Weighted clusters for the spin-1/2 ring-exchange model on a five-coordinated tetragonal net, J = (1, 0.4, 0.5), K = 0.2

Spins 1/2 sit on an infinite five-coordinated tetragonal net. Its 3D cell has eight sites (A1 to A8), and A4(0,0,3) is A4 shifted by (0,0,3) cells. Each cell's 20 bonds form three symmetry classes:
class 1, J₁ = 1: A1–A2, A1–A4(0,0,3), A2–A3, A3–A4, A5–A6, A5–A8, A6–A7, A7–A8(0,0,−3) (making chains)
class 2, J₂ = 0.4: A1–A1(0,0,1), A2–A2(0,0,1), A3–A3(0,0,1), A4–A4(0,0,1), A5–A5(0,0,1), A6–A6(0,0,1), A7–A7(0,0,1), A8–A8(0,0,1) (making chains)
class 3, J₃ = 0.5: A1–A6(0,−1,1), A2–A5, A3–A8(−1,0,−1), A4–A7(−1,−1,0) (making dimers)
H = Σ J Sᵢ·Sⱼ + K Σ R counts each bond once, with K = 0.2 and ħ = 1. Each cell has a term R on the rings A1–A1(0,0,1)–A6(0,−1,2)–A6(0,−1,1), A2–A2(0,0,1)–A5(0,0,1)–A5, A3–A3(0,0,1)–A8(−1,0,0)–A8(−1,0,−1) and A4–A4(0,0,1)–A7(−1,−1,1)–A7(−1,−1,0). It is the cyclic permutation of the four spins plus its inverse. Bound the ground-state energy per site, e.

Bounds are rounded outwards (lower ones down, upper ones up). Unless stated otherwise, gaps and percentages come from the printed numbers.

Let c₁, c₂, c₃ be the means of ⟨S·S⟩ over each class and r that of ⟨R⟩ over the rings. Then e = c₁ + 0.4 c₂ + 0.25 c₃ + 0.1 r. One bond has S·S = −3/4, 1/4 at total spin 0, 1, with levels −0.75, 0.25 in class 1; −0.3, 0.1 in class 2; −0.375, 0.125 in class 3. R lies between −2 and 2. Term by term, e ≥ −0.75 − 0.3 − (1/2) × 0.375 − (1/2) × 0.4 = −1.4375.

Any state bounds e from above. These repeat a unit along the given cell vectors, perhaps with commuting or disjoint gates on top, so that interval arithmetic can evaluate them on the infinite lattice.
optimized unit | repeated by | e ≤
24 unentangled spins | (1,0,1) (0,1,2) (0,0,3) | −0.3625 + 10⁻⁶
two 12-site clusters | (1,0,1) (0,1,2) (0,0,3) | −0.4624
two 12-site clusters joined by six 4-site gates | (1,0,1) (0,1,2) (0,0,3) | −0.4956

For Anderson's cluster bound, spread one cell's total couplings, 8 for c₁, 3.2 for c₂, 2 for c₃ and 0.8 for r, over the matching terms in a cluster, to make an operator W. Averaged over its symmetry copies, ⟨W⟩ = 8e in the ground state, so e ≥ λ/8 for its lowest eigenvalue λ. The weights can be tuned, and other terms added with weights that cancel over equivalent places, since neither changes that average. These are five of 38 clusters tried with tuned weights, each the best trade-off of bound and simplicity in its size range, except IV, picked as a weaker contrast:
I, A1 with its five neighbours and two further sites: A1, A6(0,−1,1), A1(0,0,1), A1(0,0,−1), A2, A4(0,0,3), A6(0,−1,0), A6(0,−1,2)
II, A1 with its five neighbours and four further sites: A1, A6(0,−1,1), A1(0,0,1), A1(0,0,−1), A2, A4(0,0,3), A6(0,−1,0), A6(0,−1,2), A3, A3(0,0,3)
III, A1 with its five neighbours and six further sites: A1, A6(0,−1,1), A1(0,0,1), A1(0,0,−1), A2, A4(0,0,3), A2(0,0,1), A4(0,0,2), A6(0,−1,0), A6(0,−1,2), A3, A3(0,0,3)
IV, a square with eight of its twelve neighbours: A1, A1(0,0,−1), A6(0,−1,0), A6(0,−1,1), A2, A5(0,−1,0), A4(0,0,2), A7(0,−1,1), A2(0,0,−1), A7(0,−1,0), A5(0,−1,1), A4(0,0,3)
V, a square with its twelve neighbours: A1, A1(0,0,−1), A6(0,−1,0), A6(0,−1,1), A2, A5(0,−1,0), A4(0,0,2), A7(0,−1,1), A2(0,0,−1), A7(0,−1,0), A5(0,−1,1), A4(0,0,3), A1(0,0,1), A1(0,0,−2), A6(0,−1,−1), A6(0,−1,2)

The table has certified lower bounds on e, with the number of free weights in brackets. The gap is from a row's best bound to the best trial state's energy, relative to 0.5206, that state's depth below the infinite-temperature energy 0.025.
cluster | sites | bonds by class | equal weights | tuned weights | added pair terms | added four-site terms | gap | seconds
I | 8 | 2+4+3 | −0.7630 | −0.6361 (2) | −0.6323 (4) | −0.6323 (12) | 26% | 0.2
II | 10 | 4+4+3 | −0.7556 | −0.6292 (3) | −0.6245 (6) | −0.6199 (14) | 24% | 0.5
III | 12 | 6+6+3 | −0.7393 | −0.6265 (5) | −0.6087 (15) | not run | 22% | 0.8
IV | 12 | 8+6+2 | −0.6965 | −0.6516 (2) | −0.6516 (4) | −0.6516 (14) | 30% | 0.5
V | 16 | 8+10+4 | −0.7179 | −0.6154 (5) | −0.6087 (12) | not run | 22% | 22
On III, tuned weights close 46% of the gap from −0.7393 and added pair terms 7.3%. The 10 sites of II beat the 12 of IV by 0.0317.

Number the sites of V from 1 to 16. Each row's terms share its weight evenly.
for | terms | equal weight | mean in a ground state of that W | tuned weight
c₁ | 1–5, 2–7, 3–6, 4–8 | 4 | −0.467 | 4
c₁ | 1–12, 2–9, 3–10, 4–11 | 4 | −0.467 | 4
c₂ | 1–2, 3–4 | 0.64 | −0.176 | 2.3
c₂ | 1–13, 2–14, 3–15, 4–16 | 1.28 | −0.094 | 1.2
c₂ | 5–9, 6–11, 7–12, 8–10 | 1.28 | −0.409 | −0.3
c₃ | 1–4, 2–3 | 1 | −0.019 | 2.1
c₃ | 13–16, 14–15 | 1 | −0.706 | −0.1
r | 2–1–4–3 | 4/15 | −0.269 | 0.4
r | 1–13–16–4, 14–2–3–15 | 8/15 | −0.851 | 0.4
Equal weights let c₃ be −0.706 on 13–16 but −0.019 on the equivalent 1–4. Tuning gives these two terms the weights −0.050 and 1.1, and both means become −0.229 in a mixture of the tuned W's lowest states. For total Sᶻ = 0, 1, 2, 3, 4, W's lowest levels are −4.9228, −4.9120, −4.8858, −4.8403, −4.7331, and no other sector goes below the least of them. With these rounded weights, interval Cholesky factorization proves W ≥ −4.9229, so e ≥ −0.6154.

That optimum still tells apart operators that the lattice makes equivalent. Added terms equalize the sets (a), (b) and (c) in turn, each the best of up to four tried, using three of the seven further free weights.
set | added terms | mean just before its turn | weight
(a) | S·S on 1–6, 2–8, 3–5, 4–7 | −0.157 | 0.28
(a) | S·S on 9–15, 10–14, 11–13, 12–16 | −0.285 | −0.28
(b) | S·S on 1–10, 2–11, 3–12, 4–9 | −0.151 | 0.28
(b) | S·S on 5–16, 6–14, 7–15, 8–13 | −0.242 | −0.28
(c) | S·S on 1–7, 2–5, 3–8, 4–6 | 0.178 | −0.47
(c) | S·S on 9–14, 10–15, 11–16, 12–13 | 0.198 | 0.47
The nine earlier weights are now 4.03, 3.97, 1.8, 1.88, −0.48, 1.93, 0.07, 0.4, 0.4. With this rounding, W ≥ −4.8746, so e ≥ −0.6094, a gain of 0.006. With unrounded weights, the three steps bring 57.6%, 31.7% and 10.7% of the gain. The table's −0.6087 comes from a separate certificate, with all twelve free weights tuned to seven decimals.

The best lower bound is the table's entry for III with added pair terms, whose certificate isn't printed. So −0.6087 ≤ e ≤ −0.4956, which is 0.1331 to 0.2462 below the unentangled state's −0.3625.
uncertified mean | optimum of cluster III | best trial state | difference × coefficient in e
c₁ | −0.4131 | −0.3996 | 0.0135
c₂ | −0.1769 | −0.1130 | 0.0256
c₃ | −0.2102 | −0.1942 | 0.0040
r | −0.7223 | −0.0227 | 0.0700
The last column adds up to 0.1131, which is cluster III's gap.

Retuning cluster III, without added terms, at other values of K gives these bounds, beside its uncertified means:
K | e ≥ | c₁ | c₂ | c₃ | r
−0.4 | −0.7180 | −0.36 | −0.16 | −0.26 | 1.15
−0.2 | −0.6364 | −0.40 | −0.25 | −0.32 | 0.58
0 | −0.6020 | −0.43 | −0.25 | −0.30 | 0.08
0.4 | −0.7236 | −0.36 | −0.16 | −0.15 | −1.30
0.6 | −0.8668 | −0.30 | −0.16 | −0.16 | −1.54
1 | −1.1992 | −0.21 | −0.17 | −0.15 | −1.76
Used as a trial state at another K, the original ground state has energy e + (0.5 r)(K − 0.2), which can't be below that row's bound. Since e ≤ −0.4956, K = 1 gives r ≥ (−1.1992 + 0.4956)/0.4 ≥ −1.759 and K = −0.2 gives r ≤ (−0.6364 + 0.4956)/(−0.2) ≤ 0.704.